Two strictly correlated electrons in a triple dot

In the continuous plane, the density ρ is a sum of normalized Gaussians ∝ exp(−a|r − R|²) with centres R on the z axis: weight 0.75 with a = 1 at z = 0, weight 1 with a = 1 at z = 2.5 and weight 0.25 with a = 1 at z = 4. At distance d the two electrons repel with 1/d. V is the least mean repulsion of any plan, a joint distribution of their positions with density ρ.

Bounds on V are rounded outwards (lower ones down, upper ones up). Percentages come from the printed numbers.

Let s be the distance from the z axis. Each electron has ⟨z⟩ = 1.75, a variance of 2.56 in z, and ⟨s²⟩ = 0.500. The mean d² is at most about 4(2.56 + 0.500), which would need a fixed centre of mass. As 1/d is falling and convex in d², V ≥ 0.285, which misses by 12% of V (in percentages, the best upper bound below stands for V). Independent electrons would repel by 0.798 (uncertified).

Putting them on opposite sides of the axis keeps ρ and maximizes d² = (z − z′)² + (s + s′)², which leaves a transport problem in the half-plane of (z, s). On a mesh, a plan that pairs cells gives an upper bound. A bilinear Kantorovich potential with u(r) + u(r′) ≤ 1/d everywhere gives V ≥ ∫ρu. Both allow for the curvature of 1/d, at most 2/d³, inside the cells, and for the density beyond the mesh.
cells | V ≥ | V ≤ | gap/V | time
18×6 | 0.299 | 0.330 | 9.5% | 0.1 s
30×10 | 0.3196 | 0.3266 | 2.2% | 0.3 s
48×16 | 0.32360 | 0.32558 | 0.61% | 2 s
72×24 | 0.32449 | 0.32524 | 0.23% | 16 s
108×36 | 0.32478 | 0.32512 | 0.10% | 220 s

Moving the dots, with their shapes fixed (72×24 cells):
centres | V ≥ | V ≤
0, 0.625, 1 | 0.5325 | 0.5347
0, 1.25, 2 | 0.4593 | 0.4608
0, 3.75, 6 | 0.2448 | 0.2454

The rest is uncertified, from the finest mesh. For an electron at a given z, the table has the density per unit length, the mean number to its left, its partner's mean position and distance, u on and off the axis, and half the Hartree potential on the axis, which an independent partner would give. Only the potentials' slopes are comparable.
z | per length | number to the left | partner's z | distance | u, s = 0 | u, s = 0.6 | ½v_H
−1 | 0.16 | 0.06 | 2.2 | 3.4 | 0.016 | 0.009 | 0.60
−0.5 | 0.33 | 0.18 | 2.5 | 3.2 | 0.063 | 0.054 | 0.79
0 | 0.42 | 0.38 | 2.9 | 3.1 | 0.113 | 0.101 | 0.91
0.5 | 0.34 | 0.57 | 3.2 | 3.1 | 0.163 | 0.150 | 0.90
1 | 0.22 | 0.71 | 3.6 | 3.0 | 0.215 | 0.199 | 0.86
1.5 | 0.25 | 0.82 | 3.8 | 2.9 | 0.269 | 0.249 | 0.91
2 | 0.45 | 0.99 | 1.1 | 3.3 | 0.311 | 0.291 | 1.06
2.5 | 0.58 | 1.25 | −0.04 | 3.1 | 0.269 | 0.254 | 1.14
3 | 0.49 | 1.53 | 0.3 | 3.0 | 0.220 | 0.207 | 1.06
3.5 | 0.32 | 1.73 | 0.7 | 3.0 | 0.169 | 0.159 | 0.88
4 | 0.20 | 1.86 | 1.2 | 3.0 | 0.118 | 0.108 | 0.70
4.5 | 0.12 | 1.94 | 1.6 | 3.0 | 0.064 | 0.054 | 0.55

The plan has a correlation coefficient of −0.52 along the axis and −0.84 across it. Its mean d² is 9.628, against the limit of 12.2, and d has mean 3.094 and spread 0.23. With 0.76 electrons below z = 1.25, both lie on one side of it with probability 0.24; the least possible is 0.24, and independence gives 0.53.